CN¹²⁺ at a bond length of 6, lowest δ state: finding a lower bound with a short, complete proof

An electron moves around two fixed nuclei on the z axis: A, of charge 7, at z = −3, and B, of charge 6, at z = 3. Its distances are a from A and b from B. E is the lowest level with angular momentum 2 about the z axis. In atomic units, without the constant Coulomb energy between A and B,
  H = −∇²/2 + V, with V = −7/a − 6/b.
A large variational calculation gives a computed E, which guides the searches but is not used in the proofs. The task is to prove a lower bound without a basis set, and to find an upper bound.

Use the prolate spheroidal coordinates λ = (a + b)/6 and μ = (a − b)/6, and let p = λ² − μ², so that λ ≥ 1, −1 ≤ μ ≤ 1 and V = μ/(3p) − 13λ/(3p). The lowest state is unique and has no nodes beyond those that its symmetry forces, so it is χ times a function of λ and μ, where χ = (x + iy)². As ∇²χ = 0, ∇²(χf) = χΔf, where Δf = ∇²f + 2∇χ·∇f/χ. Then
  |∇λ|² = (λ² − 1)/(9p), |∇μ|² = (1 − μ²)/(9p), ∇λ·∇μ = 0, Δλ = 2λ/(3p), Δμ = −2μ/(3p).

The local energy of φ = χ exp(−S) is
  W = Hφ/φ = V + ΔS/2 − |∇S|²/2.
For any state ψ of this form, integration by parts gives ⟨ψ|H − W|ψ⟩ = ∫|∇ψ − ψ∇φ/φ|²/2 ≥ 0, so E ≥ inf W (Barta's inequality). Here S must be finite inside the region. It may have cusps, but no kink across a surface, which would add a delta function to W. To be checked by hand, the proof must be short, so allow at most 25 terms in the numerator of W minus a constant, as one fraction in λ and μ. Limits are for ε → 0⁺. Proved bounds are rounded outwards, the window comes from the printed bounds, and its percentage is rounded up.

A beam search adds simple terms to S one at a time, within that limit, with constants sized from the variational calculation. At each step it keeps up to three forms of S, judged by their gap to the computed E and the length of the numerator, and in all it tries about 55. The steps below retrace the start of the winning form, and show in hindsight that all but the last fall short of the final bound. Each new term is compared with others that are picked afterwards, from those that do clearly worse, or from the best few of those that are too long for the search.

Start with S = αλ + βμ, for which
  W = −α²(λ² − 1)/(18p) − β²(1 − μ²)/(18p) + (α − 13)λ/(3p) + (1 − β)μ/(3p).
A search over simple configurations finds a few that bound inf W from above.
  At λ = 1, μ = 1 − ε (at B), εW tends to C₁ = α/6 − β/6 − 2, which must not be negative.
  At λ = 1.2, μ = −1 (on the axis, 0.60 from A), W is W₁ = −α²/18 + 10α/11 + 25β/33 − 415/33.
So inf W ≤ W₁ + 50C₁/11 = −α²/18 + 5α/3 − 65/3 = −55/6 − (α − 15)²/18. Whatever the coefficients, that is at most −9.1.

Some candidates for a term γf, with all the coefficients optimized (computed):
  f | terms in the numerator | best γ | inf W
  μ⁴/λ² | 15 | −3.1 | −4.28
  1/(2 − μ) | 17 | −19 | −3.74
  1/(1.5 + μ) | 17 | −4.9 | −4.45
  ln(1 + λ) | 8 | no gain (meaning under about 1% of what is left to gain)
  ln(2 − μ²) | 13 | 3.7 | −3.96
  μ/λ | 12 | no gain
The winning form has f = 1/(2 − μ), for which Δf = (2(1 − μ²)/(2 − μ)³ − 6μ/(2 − μ)²)/(9p), so that S = αλ + βμ + γ/(2 − μ).
The winning form has one more term, ln(1 + λ), which raises inf W to about −3.731 (computed). But no short proof is found beyond this step, so stop here.
This step's optimum has α ≈ 7.31, β ≈ 9.07 and γ ≈ −19.0. To leave room to round the coefficients, aim for E ≥ −3.75. No short proof of that is found, so settle for E ≥ −3.76. The best bound proved along the way is E ≥ −3.736, with S = 41λ/5 + 9μ − 19/(2 − μ) − 29 ln(1 + λ)/15, but its proof is not short enough to check by hand.

Round the coefficients to fractions one at a time, optimizing the rest again. Repeat with larger denominators, and keep the shortest proof found. With S = 22λ/3 + 37μ/4 − 20/(2 − μ),
  p(V + 3.76) = 94λ²/25 − 13λ/3 + μ/3 − 94μ²/25
  pΔS/2 = 22λ/9 − 37μ/12 + 20μ/(3(2 − μ)²) − 20(1 − μ²)/(9(2 − μ)³)
  p|∇S|²/2 = 242(λ² − 1)/81 + (1 − μ²)(9.25 − 20/(2 − μ)²)²/18
The variables separate, as p(W + 3.76) = F + G with
  F = 242/81 − 17λ/9 + 1564λ²/2025
  G = −11μ/4 − 94μ²/25 + 20μ/(3(2 − μ)²) − 20(1 − μ²)/(9(2 − μ)³) − (1 − μ²)(9.25 − 20/(2 − μ)²)²/18
Numerically, F is lowest near λ = 1.22, at 1.833, and G near μ = −0.77, at −1.822. As p > 0, it is enough to prove F ≥ 1.83 and G ≥ −1.83.
Clearing the denominators of F,
  N = 8100(F − 1.83) = 9377 − 15300λ + 6256λ²
Put λ = 1 + w, with w ≥ 0. Then
  N = 333 − 2788w + 6256w²
Rounding each coefficient down gives N ≥ 10Q, where
  Q = 33 − 280w + 620w²
    Its terms come closest to cancelling near w = 0.23, so try simple squares, including some that are small there, and choose among them by linear programming:
    = 4(2 − 9w)² + 17(1 − 4w)² + 24w²
Clearing the denominators of G,
  M = 7200(1.83 + G)(2 − μ)⁴ = 63216 − 27232μ − 201128μ² + 88296μ³ + 161023μ⁴ − 77024μ⁵ + 7153μ⁶
Put μ = 1 − 2v, with 0 ≤ v ≤ 1. Then
  M = 14304 − 274580v + 1467812v² − 841664v³ − 1868832v⁴ + 1091392v⁵ + 457792v⁶
    Its terms come closest to cancelling near v = 0.89, so try simple squares, including some that are small there, and choose among them by linear programming:
    = (1449 + 1960v + 618v²)(7 − 71v + 72v²)²/7 + 8476v³(7 − 8v)² + 4148(1 − 10v + 9v²)² + 13 + 418v + 199v² + 56v³ + 586v⁴/7 + 288v⁵/7 + 832v⁶/7
In the final forms, every term is a product of squares and of factors that are nonnegative in the allowed ranges, so W ≥ −3.76 everywhere, and E ≥ −3.76.

For an upper bound, try ψ = χP exp(−S), with S = αλ and P a polynomial. With the parameters optimized (computed), a constant polynomial gives −2.8360. Add up to three more terms, one at a time, for as long as each closes at least 5% of the gap to the computed E and leaves the working short.
For the first of them, 10 candidates are tried. The best, and a few of those that do clearly worse, would give:
  λ²μ²: −3.2210
  μ⁴: −3.3939
  λ: −2.8362
Keep μ⁴.
The other nine are tried for the next term, and are listed in the same way:
  λ³: −3.3939
  λ²: −3.3939
  μ: −3.4549
  μ³: −3.6167
Keep μ³.
The other eight are tried for the next term. The best, μ, would give −3.6205, which gains too little, so it is not kept.

Take S = 7λ and P = 1 + 50μ⁴ − 33μ³. By the variational principle E ≤ ⟨WP² + |∇P|²/2⟩/⟨P²⟩, where ⟨X⟩ is the mean of X with weight |χ|² exp(−2S). Here
  W = V + ΔS/2 − |∇S|²/2 = (49 − 36λ + 6μ − 49λ²)/(18p)
  P² = 1 − 66μ³ + 100μ⁴ + 1089μ⁶ − 3300μ⁷ + 2500μ⁸
  |∇P|²/2 = (9801μ⁴ − 39600μ⁵ + 30199μ⁶ + 39600μ⁷ − 40000μ⁸)/(18p)
The volume element times |χ|² is proportional to (1 − μ²)²(λ² − 1)²(λ² − μ²), with μ from −1 to 1 and λ from 1 to ∞. Every integrand is then a polynomial times exp(−kλ), and the integrals Aₙ of λⁿ exp(−kλ) obey Aₙ = A₀ + nAₙ₋₁/k.
With the exact means, ⟨P²⟩ ≈ 41.0320 and ⟨WP² + |∇P|²/2⟩ ≈ −148.155, which proves E ≤ −3.6107.

Together, −3.76 ≤ E ≤ −3.6107, a window of 0.1493. The continuum for this symmetry starts at 0, so the state is bound, and the window is at most 4.2% of its binding energy.